Building the Kantorovich potential of three electrons on 11 sites of a honeycomb lattice

A finite lattice model has three electrons, at most one per site. Along two unit vectors at 60°, the sites are A (5,0), B (3,1), C (4,1), D (1,2), E (2,2), F (4,2), G (2,3), H (3,3), J (0,4), K (1,4), L (1,5):

        A
     B C
  D E   F
     G H
  J K
     L

The Coulomb pair energy 100/r is rounded to w = 100, 58, 50, 38, 33, 29, 28, 25, 22 at squared distances r² = 1, 3, 4, 7, 9, 12, 13, 16, 21. The mean occupations are ρ = A 0.4, B 0.4, C 0.6, D 0.2, E 0.3, F 0.4, G 0.2, H 0.2, J 0.1, K 0.1, L 0.1. A plan is a mixture of configurations (lists of occupied sites) with these means, and V is the least mean repulsion of any plan. No quantum state with these occupations has less.

The pair energies are
   B   C  D   E   F   G   H  J   K   L
A 58 100 29  38  58  33  38 22  25  22
B    100 58 100  58  58  50 33  38  29
C        38  58 100  50  58 28  33  28
D           100  33  58  38 58  50  33
E                50 100  58 50  58  38
F                    58 100 29  38  33
G                       100 58 100  58
H                           38  58  50
J                              100  58
K                                  100

Given any potential u on the sites, call a configuration's repulsion minus its sum of u its net energy. If c is the lowest of the 165 net energies, averaging gives V ≥ c + Σ u_i ρ_i. Start from the Hartree potential Σ_{j≠i} w_ij ρ_j, rounded: u = A 145, B 180, C 176, D 134, E 176, F 170, G 173, H 170, J 112, K 139, L 106. The lowest is AEH, with c = 134 − 145 − 176 − 170 = −357, so V ≥ −357 + 487.5 = 130.5.

If every lowest configuration has at most k electrons in a set S, but ρ(S) > k, raising u on S by δ gains δ(ρ(S) − k), until a fuller configuration ties. Each step scans many sets for an S with a large gain. It lists the configurations that are lowest, then one that ties with them soonest and its present net energy.
1. S = ACDFJL has ρ = 1.8 but gets 1 from AEH. CDH has 2 there, at 134 − 176 − 134 − 170 = −346, so δ = 11. Now u = (156, 180, 187, 145, 176, 181, 173, 170, 123, 139, 117), c = −368, V ≥ 139.3.
2. S = ABCL has ρ = 1.5 but gets 1 from AEH, CDH. ABG has 2 there, at 149 − 156 − 180 − 173 = −360, so δ = 8. Now u = (164, 188, 195, 145, 176, 181, 173, 170, 123, 139, 125), c = −376, V ≥ 143.3.
3. S = BCEJ has ρ = 1.4 but gets 1 from ABG, ABH, AEH, CDH. BFJ has 2 there, at 120 − 188 − 181 − 123 = −372, so δ = 4. Now u = (164, 192, 199, 145, 180, 181, 173, 170, 127, 139, 125), c = −380, V ≥ 144.9.
4. S = CFG has ρ = 1.2 but gets at most 1 from ABG, ABH, AEH, BFJ, CDH, CEL. BFG has 2 there, at 174 − 192 − 181 − 173 = −372, so δ = 8. Now u = (164, 192, 207, 145, 180, 189, 181, 170, 127, 139, 125), c = −388, V ≥ 146.5.
5. S = ACJK has ρ = 1.2 but gets at most 1 from ABG, BFG, BFJ, CDH, CEL. CHJ has 2 there, at 124 − 207 − 170 − 127 = −380, so δ = 8. Now u = (172, 192, 215, 145, 180, 189, 181, 170, 135, 147, 125), c = −396, V ≥ 148.1.
6. S = ABCDFL has ρ = 2.1 but gets at most 2 from ABG, BFJ, CDH, CEL, CHJ. ADF has 3 there, at 120 − 172 − 145 − 189 = −386, so δ = 10. Now u = (182, 202, 225, 155, 180, 199, 181, 170, 135, 147, 135), c = −416, V ≥ 149.1.
7. S = ACJK has ρ = 1.2 but gets at most 1 from ABG, ADF, BFJ, BFL, CDH, CDL, CEL. ABK has 2 there, at 121 − 182 − 202 − 147 = −410, so δ = 6. Now u = (188, 202, 231, 155, 180, 199, 181, 170, 141, 153, 135), c = −422, V ≥ 150.3.
8. S = BCEFGH has ρ = 2.1 but gets at most 2 from ABG, ABK, ADF, BFJ, CDH, CDL, CEL. BFG has 3 there, at 174 − 202 − 199 − 181 = −408, so δ = 14. Now u = (188, 216, 245, 155, 194, 213, 195, 184, 141, 153, 135), c = −450, V ≥ 151.7.
9. S = ACJK has ρ = 1.2 but gets at most 1 from ABG, BFG, BFJ, CDH, CEL. CHJ has 2 there, at 124 − 245 − 184 − 141 = −446, so δ = 4. Now u = (192, 216, 249, 155, 194, 213, 195, 184, 145, 157, 135), c = −454, V ≥ 152.5.
10. S = ABCDFL has ρ = 2.1 but gets at most 2 from ABG, BFJ, CDH, CEL, CHJ. ABF has 3 there, at 174 − 192 − 216 − 213 = −447, so δ = 7. Now u = (199, 223, 256, 162, 194, 220, 195, 184, 145, 157, 142), c = −468, V ≥ 153.2.
11. S = BCEFGHK has ρ = 2.2 but gets 2 from ABF, ABG, BFJ, CDH, CEL. BCG has 3 there, at 208 − 223 − 256 − 195 = −466, so δ = 2. Now u = (199, 225, 258, 162, 196, 222, 197, 186, 145, 159, 142), c = −472, V ≥ 153.6.
12. S = ACDEFGJK has ρ = 2.3 but gets 2 from ABF, ABG, BCG, BFJ, BFK, CDH, CEL. ACG has 3 there, at 183 − 199 − 258 − 197 = −471, so δ = 1. Now u = (200, 225, 259, 163, 197, 223, 198, 186, 146, 160, 142), c = −474, V ≥ 153.9.
13. S = ABCDEJK has ρ = 2.1 but gets 2 from ABF, ABG, ACG, AEF, BCG, BFJ, BFK, CDF, CDG, CDH, CEL. BCK has 3 there, at 171 − 225 − 259 − 160 = −473, so δ = 1. Now u = (201, 226, 260, 164, 198, 223, 198, 186, 147, 161, 142), c = −476, V ≥ 154.

The lowest configurations can now be mixed into ρ, and such a plan attains the bound:
probability | configuration | repulsion | sum of u
0.2 | AEF | 38 + 58 + 50 = 146 | 622
0.2 | CDH | 38 + 58 + 38 = 134 | 610
0.1 | ABF | 58 + 58 + 58 = 174 | 650
0.1 | ACG | 100 + 33 + 50 = 183 | 659
0.1 | BCG | 100 + 58 + 50 = 208 | 684
0.1 | BCK | 100 + 38 + 33 = 171 | 647
0.1 | BFJ | 58 + 33 + 29 = 120 | 596
0.1 | CEL | 58 + 28 + 38 = 124 | 600
Hence V = 0.2·146 + 0.2·134 + 0.1·174 + 0.1·183 + 0.1·208 + 0.1·171 + 0.1·120 + 0.1·124 = 154, which is 89.36 below the mean field, Σ_{i<j} w_ij ρ_i ρ_j = 243.36. Relative to that 89.36, the gap was 26% initially, 10% after step 3, 4.1% after step 7, 0.90% after step 10 and 0.11% after step 12.

An error in the potential leaves the bound valid, at this price:
change | a lowest configuration | change in c | change in Σ u_i ρ_i | loss
u_C + 5 | ACG | −5 | 3 | 2
u_C − 5 | ABF | 0 | −3 | 3
u_B + 5 | ABF | −5 | 2 | 3
u_B − 5 | ACG | 0 | −2 | 2
u_E + 5 | AEF | −5 | 1.5 | 3.5
u_E − 5 | ABF | 0 | −1.5 | 1.5
u_G + 5 | ABG | −5 | 1 | 4
u_G − 5 | ABF | 0 | −1 | 1